Choosing N-representability conditions beyond P, Q and G: 9 electrons in 7 orbitals of the ketenyl radical with its C2–C1–H angle at 85°

The ketenyl radical (C₂HO, SMILES [CH]=C=O, with its heavy atoms numbered from the left), with its C2–C1–H angle set to 85°. Bond lengths in Å: C1–C2 1.25; C2–O 1.18. We keep 9 electrons in 7 atom-centred combinations of ROHF/cc-pVDZ orbitals of the doublet, and freeze the other 12. They are 1 = sp(C1→C2), 2 = sp(C2→C1), 3 = sp(O), 4 = p(C2), 5 = p(O), 6 = sp(C1), 7 = p(C1).

H = Σ h_pq E_pq + ½ Σ (pq|rs)(E_pq E_rs − δ_qr E_ps), where E_pq = a_p†a_q + b_p†b_q, and a and b annihilate up and down electrons. Our bounds are for this finite model, defined by these rounded integrals, with h_pq = h_qp, (pq|rs) = (qp|rs) = (rs|pq) and all others zero. Repulsion integrals under 3 were replaced by their mean field. All energies are in millihartree.
h11 = −3527, h22 = −3777, h33 = −4106, h44 = −3560, h55 = −3846, h66 = −3172, h77 = −3197, h12 = −766, h13 = −3, h16 = −145, h23 = 20, h26 = 118, h36 = −6, h45 = −122, h47 = −122, h57 = −4
(11|11) = 846, (11|22) = 582, (11|33) = 219, (11|44) = 434, (11|55) = 246, (11|66) = 545, (11|77) = 630, (22|22) = 875, (22|33) = 294, (22|44) = 665, (22|55) = 336, (22|66) = 395, (22|77) = 439, (33|33) = 894, (33|44) = 331, (33|55) = 746, (33|66) = 183, (33|77) = 193, (44|44) = 661, (44|55) = 385, (44|66) = 322, (44|77) = 362, (55|55) = 812, (55|66) = 202, (55|77) = 216, (66|66) = 582, (66|77) = 527, (77|77) = 611
(12|12) = 16, (14|14) = 5, (16|16) = 37, (17|17) = 76, (24|24) = 94, (26|26) = 28, (27|27) = 5, (34|34) = 3, (35|35) = 109, (45|45) = 6, (46|46) = 7, (47|47) = 8, (67|67) = 68
(11|12) = 20, (11|13) = −5, (11|16) = 31, (11|23) = 14, (11|26) = −16, (11|45) = −16, (11|47) = 5, (11|57) = 7, (22|12) = 27, (22|13) = −8, (22|16) = 20, (22|23) = 24, (22|26) = −78, (22|45) = −20, (22|57) = −4, (33|16) = 5, (33|26) = −19, (33|36) = −3, (33|45) = −14, (33|47) = −12, (33|57) = 13, (44|12) = 9, (44|13) = −9, (44|16) = 17, (44|23) = 12, (44|26) = −60, (44|45) = −4, (44|47) = −10, (44|57) = −5, (55|13) = −5, (55|16) = 6, (55|26) = −23, (55|47) = −15, (55|57) = 11, (66|12) = −13, (66|13) = −5, (66|23) = 7, (66|26) = 26, (66|45) = −9, (66|47) = −12, (66|57) = 9, (77|13) = −5, (77|16) = 18, (77|23) = 8, (77|26) = 3, (77|45) = −12, (77|57) = 9
(12|16) = 7, (12|26) = −7, (12|47) = 7, (14|17) = 11, (14|24) = 9, (14|27) = 4, (14|67) = 5, (16|26) = −5, (17|24) = 28, (17|25) = −5, (17|27) = 6, (17|46) = −6, (17|67) = 41, (23|26) = −3, (24|25) = −13, (24|27) = 11, (24|34) = −7, (24|35) = 6, (24|46) = −16, (24|67) = 12, (25|35) = −4, (26|47) = −3, (27|67) = 5, (34|35) = −11, (35|37) = 4, (46|67) = −9, (56|67) = 3

How cheaply can we bound the energy E of the lowest doublet to within 1.5? The variational 2-RDM (two-electron reduced density matrix) lower bound, or bootstrap, is a semidefinite program. Its unknowns are the one- and two-body moments (expectation values), and it minimizes ⟨H⟩ under conditions that the true state meets. The moments that it finds, the minimizer, need not be those of any state. They can be taken real, and averaged over spin rotations and the changes of orbitals' signs that leave H unchanged. For an open shell, averaging over rotations makes the program smaller but the bound weaker. We start with the sum rules ⟨N⟩ = 9, ⟨E_pq N⟩ = 9⟨E_pq⟩ and ⟨S²⟩ = ¾, and with ⟨O†O⟩ ≥ 0 for every O that removes two electrons (the P condition), adds two (Q) or moves one (G). At each step we try further conditions, going on to larger ones, up to a limit, if none gains much. We shortlist them by their results, and from that list keep the cheapest that meets the target, or else the cheapest that gains at least two thirds as much as the best.

For orbital 1, say, α1 = a1†a1, β1 = b1†b1, α1′ = 1 − α1, n1 = E11, m1 = 2 − n1, q1 = n1 − 1, S1 is its spin, and s1 projects on single occupation. A configuration lists the number of electrons in each orbital. The upper bound comes from a trial state, here the lowest doublet eigenvector, at −20631.61. Its main configurations, with their weights rounded down, are 1121121 18.7%, 1120221 13.7%, 1121220 10.4%, 0221121 10.4%, 0220221 8.4%, 1122120 8.2%. Numbers are computed in floating point unless they are called proved. Proved bounds are rounded outwards. Unproved energies and gains can be off by 1 in their last digit, as we round them so that they add up. Working uses the printed numbers, an expectation value given without working uses the unrounded moments, and a 0 may be a small number rounded.

Step 1. P, Q and G give −20644.02, which leaves a gap of 12.41. We show a few of the moments, rounded, in units of 10⁻³. We mostly pick ones that differ a lot from the trial state's, or that a test below depends on.
moment | meaning | trial state | minimizer
m6 | holes in sp(C1) | 10 | 32
s4 | p(C2) singly occupied | 548 | 570
q5m6 | excess electrons in p(O) times holes in sp(C1) | 6 | 22
S4·S7 | spin correlation of p(C2) and p(C1) | −112 | −132
E16 | an electron from sp(C1) to sp(C1→C2) | 2 | 7
E74 | an electron from p(C2) to p(C1) | 538 | 543
E54m4 | an electron from p(C2) to p(O), times holes in p(C2) | 410 | 402
Against the trial state, the minimizer changes the terms of H that move no electrons by −12.2. Among the others, it saves most on moving an electron from sp(C1) to sp(C1→C2) (−2.7), then an electron from p(C2) to p(C1) (−2.0), then an electron from p(O) to p(C1) (−0.9).

Erdahl's T1 condition is ⟨O†O + OO†⟩ ≥ 0 for any sum O of products of three annihilators. The three-body terms cancel. T2 is like T1, but for products of a creator followed by two annihilators. The negative eigenvalues of the whole T1 matrix, over spin orbitals, add up to −128 in those units, with most weight on products of the orbitals 126 (8%), 477 (7%), 677 (6%) and 124 (5%). Those of T2 add up to −595, led by 7†45 (3%), 4†45 (3%), 7†12 (3%) and 4†47 (2%).

To find the numbered tests, we scan thousands of simple inequalities at the minimizer, and pick a few that it breaks, favouring short ones with a large estimated gain.

(1) X = α4 + α5 + α7 − β6′ − 1 takes integer values, so X(X − 1) ≥ 0.
⟨½X(X − 1)⟩ = ⟨1 − α4 − α5 + 2 β6′ − α7 + α4α5 − α4β6′ + α4α7 − α5β6′ + α5α7 − β6′α7⟩ = 1000 − 458 − 717 + 2(16) − 341 + 191 − 9 + 67 − 14 + 259 − 13 = −3, which is impossible. The trial state gives 1.1. Mixing in 3/4.1 ≈ 73% of the trial state would repair it, so alone it can close at most that much of the gap.

(2) This tests the amplitude for moving an electron from p(C2) to p(O) with the T1 operators u = a4b4a5, v = a4a5b5 and w = a4a7b7, writing (u,v) for ⟨u†v + vu†⟩.
(u,u) = ⟨α4β4α5 + α4′β4′α5′⟩ = ⟨1 − α4 − β4 − α5 + α4β4 + α4α5 + β4α5⟩ = 1000 − 458 − 458 − 717 + 173 + 191 + 348 = 79
(v,v) = ⟨α4α5β5 + α4′α5′β5′⟩ = ⟨1 − α4 − α5 − β5 + α4α5 + α4β5 + α5β5⟩ = 1000 − 458 − 717 − 717 + 191 + 348 + 454 = 101
(w,w) = ⟨α4α7β7 + α4′α7′β7′⟩ = ⟨1 − α4 − α7 − β7 + α4α7 + α4β7 + α7β7⟩ = 1000 − 458 − 341 − 341 + 67 + 155 + 17 = 99
(u,v) = ⟨b5†b4 − b5†b4α4 − b5†b4α5⟩ = 347 − 146 − 291 = −90
(u,w) = ⟨−a7†b7†b4a5⟩ = −19
(v,w) = ⟨a7†b7†b5a5⟩ = −9
For O = 7u + 6v + 2w, (O,O) = 49(79) + 36(101) + 4(99) + 84(−90) + 28(−19) + 24(−9) = −405, which is impossible. The trial state gives 107.

T2′ extends T2 by letting each of its two squares add its own single annihilators, on any of the same orbitals, to O. Braces limit O to some orbitals. Three sets in braces give the orbitals for each of O's three factors. We can ask that a few orbitals have a positive reduced density matrix, with only the electron numbers and spins that the other orbitals can complete. Its higher moments are new unknowns, shared with any other condition on those orbitals. The Brillouin conditions are ⟨[H, E_pq]⟩ = 0, which holds in any eigenstate.
A condition's cost is its number of Lagrange multipliers: one for an equation or inequality, and r(r + 1)/2 for each spin block with r rows, which makes 3724 for P, Q and G. Its least eigenvalue is that of its matrix at the current minimizer, in the moments' units, with a row for each distinct product of operators. Its gain is the rise in the bound when we add it and solve again. A density matrix has a row for each allowed state. Higher moments are chosen to make the least eigenvalue as large as possible, even where kept conditions share them.
To search for good orbitals for a type of condition, we estimate the gains of many choices, solve with up to three of the most promising, and list the best. Other candidates may just take the orbitals of a numbered test. In all we solve with 12 conditions, and list 8.
condition | cost | least eigenvalue | gain
(1) alone | 1 | – | 0.27
(2) with any coefficients | 6 | −4.3 | 0.78
Brillouin conditions | 21 | – | 0.00
T1 on {4,5,7} | 37 | −4.7 | 0.96
T2′ on {1,2} | 81 | 0.46 | 0.00
density matrix of {4,5,7} | 104 | −0.95 | 2.95
density matrices of {1,2,6} and {4,5,7} | 208 | −0.95 | 3.41
T2 on {4,5,7}†{4,5}{5,7} | 276 | −9.0 | 1.70
Nothing comes from the Brillouin conditions, since P, Q and G are the same in any orbitals, so that no rotation of the minimizer can lower its energy. We keep the density matrix of {4,5,7}, and the gap falls to 9.46.

Step 2. The unit is now 10⁻⁴.
moment | meaning | trial state | minimizer
S1·S2 | spin correlation of sp(C1→C2) and sp(C2→C1) | −3984 | −4107
S1·S7 | spin correlation of sp(C1→C2) and p(C1) | 94 | 225
S2·S7 | spin correlation of sp(C2→C1) and p(C1) | −96 | −223
E16 | an electron from sp(C1) to sp(C1→C2) | 24 | 64
E42² | a pair from sp(C2→C1) to p(C2) | −116 | −217

The negative eigenvalues of T1 add up to −783, led by 126 (13%), 125 (8%), 127 (7%) and 124 (7%). Those of T2 add up to −3925, led by 7†12 (4%), 4†12 (3%), 6†12 (3%) and 2†12 (3%).

(3) This tests the amplitude for moving an electron from sp(O) to sp(C2→C1) with the T2 operators u = a7†a1a2, v = a7†a1a3 and w = b7†b1a2.
(u,u) = ⟨α1α2α7′ + α1′α2′α7⟩ = ⟨α7 + α1α2 − α1α7 − α2α7⟩ = 3388 + 37 − 1509 − 1895 = 21
(v,v) = ⟨α1α3α7′ + α1′α3′α7⟩ = ⟨α1 − α1α3′ − α1α7 + α3′α7⟩ = 4551 − 34 − 1509 + 12 = 3020
(w,w) = ⟨β1α2β7′ + β1′α2′β7⟩ = ⟨β7 + β1α2 − β1β7 − α2β7⟩ = 3388 + 2775 − 1509 − 2044 = 2610
(u,v) = ⟨a2†a3α1 − a2†a3α7⟩ = −377 − (−115) = −262
(u,w) = ⟨a1†b7†b1a7⟩ = −150
(v,w) = 0
For O = 20u + 2v + w, (O,O) = 400(21) + 4(3020) + 2610 + 80(−262) + 40(−150) + 4(0) = −3870, which is impossible. The trial state gives 5137.

Doublet or quartet limits O to that spin.
We solve with 31 conditions, and list 12. From a long list like this one we also drop some at random, but never the best of all.
condition | cost | least eigenvalue | gain
(3) with any coefficients | 6 | −11 | 0.17
T2 on {7}†{1}{2,3} | 13 | −14 | 0.17
Brillouin conditions | 21 | – | 0.00
density matrices of {1,2,6} and {4,5,7} | 208 | −1.7 | 0.46
T1 on {1,2,3,6} | 220 | −17 | 0.65
T1 on {1}{2,3,4}{1,4,6,7} | 246 | −21 | 0.73
density matrices of {1,2,3}, {1,2,4}, {1,2,6} and {1,2,7} | 416 | −1.7 | 1.57
T2′ on {1,2,6} | 606 | −16 | 0.15
quartet T2 on {1,2,3,4,5,6}†{1,6,7}{2,6,7} | 666 | −21 | 0.41
T1 on {1,2,3,6,7} | 875 | −21 | 1.47
T2 on {4,5,7}†{1,2,3}{1,3,6} | 1074 | −36 | 1.58
T1 on {1,2,3}{1,4,6,7}{2,4,6,7} | 1730 | −33 | 2.95
The last addition has cut the gain of the density matrices of {1,2,6} and {4,5,7} from 3.41 to 0.46. We keep T1 on {1,2,3}{1,4,6,7}{2,4,6,7}, and the gap falls to 6.51.

Step 3.
moment | meaning | trial state | minimizer
q2q5 | excess electrons in sp(C2→C1) times excess electrons in p(O) | 463 | 401
S1·S2 | spin correlation of sp(C1→C2) and sp(C2→C1) | −3984 | −4041
S1·S4 | spin correlation of sp(C1→C2) and p(C2) | −91 | −195
S2·S4 | spin correlation of sp(C2→C1) and p(C2) | 89 | 190
E16 | an electron from sp(C1) to sp(C1→C2) | 24 | 51

The negative eigenvalues of T1 add up to −505, led by 125 (19%), 145 (8%), 126 (5%) and 257 (4%). Those of T2 add up to −2706, led by 4†12 (4%), 7†12 (4%), 4†25 (2%) and 6†12 (2%).

(4) This tests the amplitude for moving an electron from sp(O) to sp(C2→C1) with the T1 operators u = a1a2b5, v = a1a3b5 and w = a2b4a6.
(u,u) = ⟨α1α2β5 + α1′α2′β5′⟩ = ⟨1 − α1 − α2 − β5 + α1α2 + α1β5 + α2β5⟩ = 16
(v,v) = ⟨α1α3β5 + α1′α3′β5′⟩ = ⟨α3′ − α1α3′ + α1β5 − α3′β5⟩ = 3204
(w,w) = ⟨α2β4α6 + α2′β4′α6′⟩ = ⟨α6′ + α2β4 − α2α6′ − β4α6′⟩ = 2293
(u,v) = ⟨−a2†a3 + a2†a3α1 + a2†a3β5⟩ = −299
(u,w) = ⟨a1†b5†b4a6⟩ = 78
(v,w) = 0
For O = 20u + 2v − w, (O,O) = 400(16) + 4(3204) + 2293 + 80(−299) − 40(78) − 4(0) = −5531, which is impossible. The trial state gives 4645. So alone it can close at most 5531/10176 ≈ 54% of the gap.

(5) X = α1 + α2 + β5 − α3′ − 1 takes integer values, so X(X − 1) ≥ 0.
⟨½X(X − 1)⟩ = ⟨1 − α1 − α2 + 2 α3′ − β5 + α1α2 − α1α3′ + α1β5 − α2α3′ + α2β5 − α3′β5⟩ = 10000 − 4555 − 5482 + 2(38) − 7191 + 42 − 36 + 3235 − 36 + 3966 − 33 = −14, which is impossible. The trial state gives 8.8.

We solve with 24 conditions, and list 12.
condition | cost | least eigenvalue | gain
(4) alone | 1 | – | 0.26
(4) with any coefficients | 6 | −14 | 0.29
Brillouin conditions | 21 | – | 0.01
density matrix of {1,2,4} | 104 | −0.51 | 0.18
T1 on {2}{4,5,7}{1,2,3,6} | 276 | −32 | 0.56
density matrix of {1,2,3,5} | 847 | −0.50 | 0.47
T2 on {4,5,7}†{1,2,3}{1,3,6} | 1074 | −22 | 0.46
T2′ on {1,2,3}†{1,2}{4,5,7} | 1347 | −19 | 0.46
T1 on {1,2,4,5,6,7} | 2695 | −29 | 1.27
T2′ on {1,2,6,7} | 2928 | −23 | 0.39
quartet T2 on {1,2,4,5,6,7} | 4095 | −16 | 0.84
T1 on {1,2,7}{2,3,4,5,6}{1,2,4,5,6,7} | 4324 | −39 | 2.16
We keep T1 on {1,2,7}{2,3,4,5,6}{1,2,4,5,6,7}, and the gap falls to 4.35.

Step 4.
moment | meaning | trial state | minimizer
m6 | holes in sp(C1) | 98 | 201
S1·S4 | spin correlation of sp(C1→C2) and p(C2) | −91 | −145
S4·S6 | spin correlation of p(C2) and sp(C1) | −2 | 8
S5·S6 | spin correlation of p(O) and sp(C1) | 0 | 16
E16 | an electron from sp(C1) to sp(C1→C2) | 24 | 48
Against the trial state, the minimizer changes the terms of H that move no electrons by −1.5. Among the others, it saves most on moving an electron from sp(C1) to sp(C1→C2) (−1.6), then a pair from sp(C2→C1) to p(C2) (−0.6), then an electron from p(O) to p(C1) (−0.5).

The negative eigenvalues of T1 add up to −78, led by 145 (10%), 255 (9%), 445 (6%) and 126 (5%). Those of T2 add up to −1223, led by 4†12 (3%), 6†12 (3%), 7†12 (3%) and 1†12 (3%).

(6) While sp(C1) holds one electron, the other orbitals have spin 0 or 1, to make ½ in all. Then S6·S = ½(S² + S6² − (S − S6)²) is ¾ or −¼. So S6·S ≤ ¾ s6.
⟨S6·S⟩ = ⟨¾ s6 + S1·S6 + S2·S6 + S3·S6 + S4·S6 + S5·S6 + S6·S7⟩ = ¾(96) + (−3) + (−2) + 2 + 8 + 16 + (−9) = 84
⟨¾ s6 − S6·S⟩ = ¾(96) − 84 = −12, which is impossible. The trial state gives 13.1. So alone it can close at most 12/25.1 ≈ 48% of the gap.

We solve with 14 conditions, and list 12.
condition | cost | least eigenvalue | gain
(6) alone | 1 | – | 0.06
(6) for every choice of orbitals | 7 | – | 0.06
density matrix of {1,2,4,7} | 847 | −0.33 | 0.64
density matrices of {1,2,3,4} and {1,2,4,7} | 1694 | −0.34 | 0.84
T1 on {1,2,4,5,6,7} | 2695 | −7.5 | 0.12
T2 on {1,2,4}†{2,4,5,7}{1,2,4,5,7} | 3093 | −7.6 | 0.08
all of T1 | 6958 | −15 | 0.85
T2′ on {1,2,4,5,6,7}†{2,4,5}{1,4,5,7} | 10263 | −24 | 1.16
quartet T2 | 10878 | −12 | 0.67
T2 on {1,2,4,5,6,7}†{1,2,4,5,7}{1,4,5,6,7} | 25005 | −18 | 0.83
T2′ on {1,2,4,5,6,7} | 30201 | −50 | 2.45
all of T2 | 69874 | −28 | 2.48
We keep T2′ on {1,2,4,5,6,7}, and the gap falls to 1.90.

Step 5.
moment | meaning | trial state | minimizer
m6 | holes in sp(C1) | 98 | 125
S1·S4 | spin correlation of sp(C1→C2) and p(C2) | −91 | −117
S2·S4 | spin correlation of sp(C2→C1) and p(C2) | 89 | 115
E16 | an electron from sp(C1) to sp(C1→C2) | 24 | 28
E23 | an electron from sp(O) to sp(C2→C1) | −739 | −769

The negative eigenvalues of T1 add up to −26, led by 445 (11%), 125 (9%), 455 (8%) and 677 (6%). Those of T2 add up to −221, led by 7†12 (4%), 1†12 (4%), 1†14 (4%) and 1†17 (4%).

condition | cost | least eigenvalue | gain
all of T1 | 6958 | −3.3 | 0.19
T2 on {1,2,3,4,5,6,7}†{1,2,4,5}{1,2,3,4,5} | 16681 | −1.9 | 0.07
T2′ on {2,4,6,7}†{2,4,6,7}{1,2,3,5,6,7} | 17163 | −18 | 1.25
all of T2 | 69874 | −8.8 | 0.64
We keep T2′ on {2,4,6,7}†{2,4,6,7}{1,2,3,5,6,7}, and the gap falls to 0.65.

These five additions cost 53522, and meet the target. Leaving out each addition in turn would lose 0.03, 0.00, 0.02, 0.76 and 1.25. So T2′ on {1,2,4,5,6,7}, the costliest that the target can spare, could now be dropped, which would save 30201 and leave a gap of 1.41. For comparison, P, Q and G would leave 4.33 with all of T1 at a cost of 6958, or 0.26 with all of T2′ at a cost of 74781.

For the member of the multiplet with Sz = S, which S₊ annihilates, instead of the average over rotations, P, Q and G alone would cost 10675 and leave an energy gap of 3.95.

For the conditions that we kept, the Lagrange multipliers write H as a constant plus terms with nonnegative expectation values (a sum-of-squares certificate, too long to print). Rounding them and the trial state, checking in exact arithmetic and rounding the result outwards proves −20632.27 ≤ E ≤ −20631.61.
Evaluating the certificate in the trial state shows where the remaining gap is, rounded so as to add up: 0.01 in P, 0.07 in Q, 0.13 in G, 0.03 in the density matrix of {4,5,7}, 0.05 in T1 on {1,2,7}{2,3,4,5,6}{1,2,4,5,6,7}, 0.29 in T2′ on {1,2,4,5,6,7} and 0.07 in T2′ on {2,4,6,7}†{2,4,6,7}{1,2,3,5,6,7}. The other condition has under 0.01.